Deep tunnelling of CD₃ in methyl vinyl sulfide

The CD₃ group of methyl vinyl sulfide (SMILES C=CSC), with the dihedral C–C–S–C near 160°, turns about its C–S bond. In cm⁻¹, on 2π-periodic functions,

H = −3 d²/dφ² + V, V = 599(1 − cos 3φ)/2 − 72(1 − cos 6φ)/2.

V was fitted to MP2/def2-TZVP energies along a relaxed scan, and F = 3 comes from the reduced moment of inertia; the rounded numbers define H.

The ground state, of energy E₀, has period 2π/3. The lowest level whose state gains a phase exp(2πi/3) over that angle lies higher by δ. Bound δ without subtracting two energies. All claims are about this model, not about experiment.

Bounds on E₀, δ and the integrals M and R are rounded outwards (lower ones down, upper ones up), but the tabulated q± and ψ± to the nearest. Ratios, percentages and bounds on δ come from the printed numbers.

Put θ = 3φ, let ψ be the ground state, and write M = ∫ψ² dθ and R = ∫ψ⁻² dθ over one period. Write the other state as fψ, with f(θ + 2π) = exp(2πi/3)f(θ). Then δ = min 27∫ψ²|f′|²/∫ψ²|f|². Over any period f changes by √3|f|, so by Cauchy–Schwarz 3|f|² ≤ R∫ψ²|f′|², and δ ≥ 81/(MR). Since 4·72 < 599, V rises all the way from θ = 0 to π, and ψ falls. Now try f = 1 + (exp(2πi/3) − 1)t, with t(θ) = R⁻¹∫₀^θ ψ⁻². It has |f|² = 1 − 3t(1 − t), and ψ²t ≤ θ/R up to π, so ∫ψ²|f|² ≥ M − 3π²/R and δ ≤ 81/(MR − 3π²).

A rough E₀ is enough. With c = cos θ, exp(1.7c) has local energy 149.47 − 253.6c + 150.03c² ≥ 42.3, which is Barta's lower bound. The state cos^6(θ/2) has ⟨c⟩ = 6/7 and energy 27·6²/44 + 599/14 − 72·13/(7·8) ≈ 22.09 + 42.79 − 16.71. So 42.3 ≤ E₀ ≤ 48.2.

Start at the barrier top with ψ = 1, ψ′ = 0, and follow ψ″ = qψ, q = (V − E₀)/27, into the well. By Sturm's comparison a larger q makes ψ larger. On 6 steps of 30°, use q₊ = (max V − 42.3)/27 or q₋ = (min V − 48.2)/27, with values of ψ± at each step's end:

θ | V | q₋ | q₊ | ψ₋ | ψ₊
180° to 150° | 599.0 to 540.9 | 18.25 | 20.62 | 4.73 | 5.44
150° to 120° | 540.9 to 395.3 | 12.85 | 18.47 | 33.4 | 52.6
120° to 90° | 395.3 to 227.5 | 6.641 | 13.07 | 153 | 381
90° to 60° | 227.5 to 95.8 | 1.761 | 6.859 | 419 | 1770
60° to 30° | 95.8 to 22.1 | −0.9657 | 1.980 | 693 | 4990
30° to 0° | 22.1 to 0.0 | −1.785 | −0.7472 | held | 8580

The first entries are cosh(4.272π/6) and cosh(4.541π/6). ψ₋ is held constant from the step on which it would turn down, since the true ψ keeps rising. Integrating exactly, M ≤ 2∫ψ₊² ≤ 6.41×10⁷ and R ≤ 2∫ψ₋⁻² ≤ 0.470, which already proves δ ≥ 2.68×10⁻⁶ cm⁻¹. The table refines the steps, and its starred rows use 47.786 ≤ E₀ ≤ 47.787, from 9 plane waves and a Schur complement.

steps | M | R | δ | upper/lower | time
6 | [941000, 6.41×10⁷] | [0.440, 0.470] | [2.68×10⁻⁶, 0.000196] | 73 | <1 ms
20 | [4340000, 1.77×10⁷] | [0.4416, 0.4478] | [1.02×10⁻⁵, 4.23×10⁻⁵] | 4.1 | 1 ms
100 | [7050000, 1.11×10⁷] | [0.4423, 0.4455] | [1.63×10⁻⁵, 2.60×10⁻⁵] | 1.60 | 6 ms
500 | [7760000, 1.01×10⁷] | [0.4425, 0.4452] | [1.80×10⁻⁵, 2.36×10⁻⁵] | 1.31 | 30 ms
2500 | [7910000, 9900000] | [0.4426, 0.4451] | [1.83×10⁻⁵, 2.32×10⁻⁵] | 1.27 | 200 ms
2500* | [8034000, 8112000] | [0.444875, 0.444902] | [2.244×10⁻⁵, 2.267×10⁻⁵] | 1.010 | 200 ms
20000* | [8067600, 8077600] | [0.4448864, 0.4448901] | [2.2539×10⁻⁵, 2.2569×10⁻⁵] | 1.0013 | 1.4 s

At 2500 steps the rough E₀ accounts for 96% of ln(upper/lower). In the end E₀ is known to 0.001 cm⁻¹ and δ to 3.0×10⁻⁸, or 0.13% of itself; subtraction would need both levels to 10 digits (uncertified, it gives 2.2554×10⁻⁵). Half a tunnelling period of the CD₃ group in methyl vinyl sulfide is about 7.4×10⁻⁷ s. Mathieu's deep-well formula 162·√(2/π)·s^(3/4)·exp(−4√s), with s = 599/27 ≈ 22.1852 and the term −72(1 − cos 6φ)/2 ignored, gives 8.68×10⁻⁶, or 0.385 times the lower bound.

Gaps and ratios use the printed bounds unless stated. Intermediate decimals and uncertified values are each rounded from full precision. The final bounds are the row with 20000 steps, and the worked staircase is the first row.